Quantum free energy of a well with threefold symmetry at T = 1

With ħ and Boltzmann's constant 1, H = (p_x² + p_y²)/2 + V on the whole plane, and V = x² + y² + (x² − y² + x)² + (2xy − y)² + (1/4)(x² + y²)². Bound F = −T ln Z, where Z = tr e^(−H/T).

Bounds are rounded outwards (lower ones down, upper ones up), and the gaps between them come from the printed numbers, unless stated otherwise.

Expanded, V = (5/4)x⁴ + (5/2)x²y² + (5/4)y⁴ + 2x³ − 6xy² + 2x² + 2y².

Take a Gaussian state centred at 0 with covariances [1/5, 0; 0, 1/5] in position and [3/2, 0; 0, 3/2] in momentum. By Wick, ⟨x⁴⟩ = 3/25, ⟨x²y²⟩ = 1/25, ⟨y⁴⟩ = 3/25, ⟨x³⟩ = 0, ⟨xy²⟩ = 0, ⟨x²⟩ = 1/5 and ⟨y²⟩ = 1/5, so ⟨H⟩ = 3/2 + 3/20 + 1/10 + 3/20 + 2/5 + 2/5 = 27/10. The covariances' product has eigenvalues (n + ½)² = 3/10, 3/10, and those Bose occupations give the entropy S = Σ[(n + 1)ln(n + 1) − n ln n] ≈ 0.38806. Any state has ⟨H⟩ − TS ≥ F (Gibbs–Bogoliubov), so F ≤ 2.3120.

Oscillator states |n,m⟩ of frequencies 3 and 3 have ⟨H⟩ = (5/24)n² + (5/18)nm + (5/24)m² + (181/72)n + (181/72)m + 22/9, whose lowest values are 2.444, 5.167, 5.167, 8.167, 8.306, 8.306. By Peierls's inequality their Boltzmann factors sum to at most Z, so all those with n, m ≤ 17 together give F ≤ 2.3128.

From below, V = (3/2)x² + (3/2)y² − 1/4 + P with P = (x² − y² + x)² + (2xy − y)² + (1/4)(x² + y² − 1)² ≥ 0. Dropping P lowers every level, and leaves a harmonic well with floor −1/4 and ω² = 3, 3. The floor plus Σ T ln(2 sinh(ω/2T)), about −0.2500 + 0.6713 + 0.6713, gives F ≥ 1.0926.

Golden–Thompson, tr e^(A+B) ≤ tr e^A e^B, puts F above its classical value: Z ≤ (T/2π) ∫e^(−V/T). The first factor is 0.15915, and interval arithmetic puts the integral at most 1.3191, so F ≥ 1.5609.

Jensen's inequality for paths about their centroid (Feynman–Hibbs) smears V with variance 1/(12T) = 1/12 into (5/4)x⁴ + (5/2)x²y² + (5/4)y⁴ + 2x³ − 6xy² + (17/6)x² + (17/6)y² + 29/72. The same formula then bounds Z from below, with an integral of at least 0.66048, so F ≤ 2.2527.

Another split, picked for its gap in a larger basis, is V = 4x² + 4y² − 9 + P with P = (x² − y² + x)² + (2xy − y)² + (1/4)(x² + y² − 6)². Now keep P, and let Π project on the harmonic well's states of few quanta. The levels of ΠHΠ bound F from above. Replacing P by the smaller PΠ(ΠPΠ)⁻¹ΠP (Bazley–Fox) bounds it from below, and changes only finitely many harmonic levels, so the rest sum exactly. Gaps are relative to the estimated mean energy above V's minimum, Δ ≈ 2.79.
quanta | states | F ≥ | F ≤ | gap/Δ | time
1 | 3 | −1.753 | 2.314 | 146% | <0.01 s
2 | 6 | 0.441 | 2.276 | 66% | <0.01 s
4 | 15 | 2.125 | 2.195 | 2.5% | <0.01 s
6 | 28 | 2.1817 | 2.1860 | 0.15% | <0.01 s
8 | 45 | 2.18410 | 2.18463 | 0.019% | <0.01 s
12 | 91 | 2.184363 | 2.184374 | 0.00039% | 0.02 s
16 | 153 | 2.1843675 | 2.1843679 | 1.4×10⁻⁵% | 0.05 s
With 28 states the first levels lie in [2.3597, 2.3605], [4.78, 4.80], [4.78, 4.80], [7.24, 7.32], [7.74, 7.85], [7.74, 7.85]. With the first split, 45 states would leave an unrounded gap of 0.31% of Δ. That split's harmonic bound beats the first row's lower bound.

These are the bounds on F over a range of temperatures, with each simple method's parameters chosen anew.
T | harmonic: F ≥ | classical: F ≥ | 153 states | Gaussian: F ≤ | Peierls: F ≤ | Hibbs: F ≤
2 | −0.685 | 0.675 | [1.090, 1.091] | 1.372 | 1.356 | 1.107
1 | 1.092 | 1.560 | [2.184, 2.185] | 2.312 | 2.313 | 2.253
1/2 | 1.482 | 1.420 | [2.352, 2.353] | 2.429 | 2.432 | 2.654
1/4 | 1.521 | 1.043 | [2.360, 2.361] | 2.433 | 2.433 | 3.733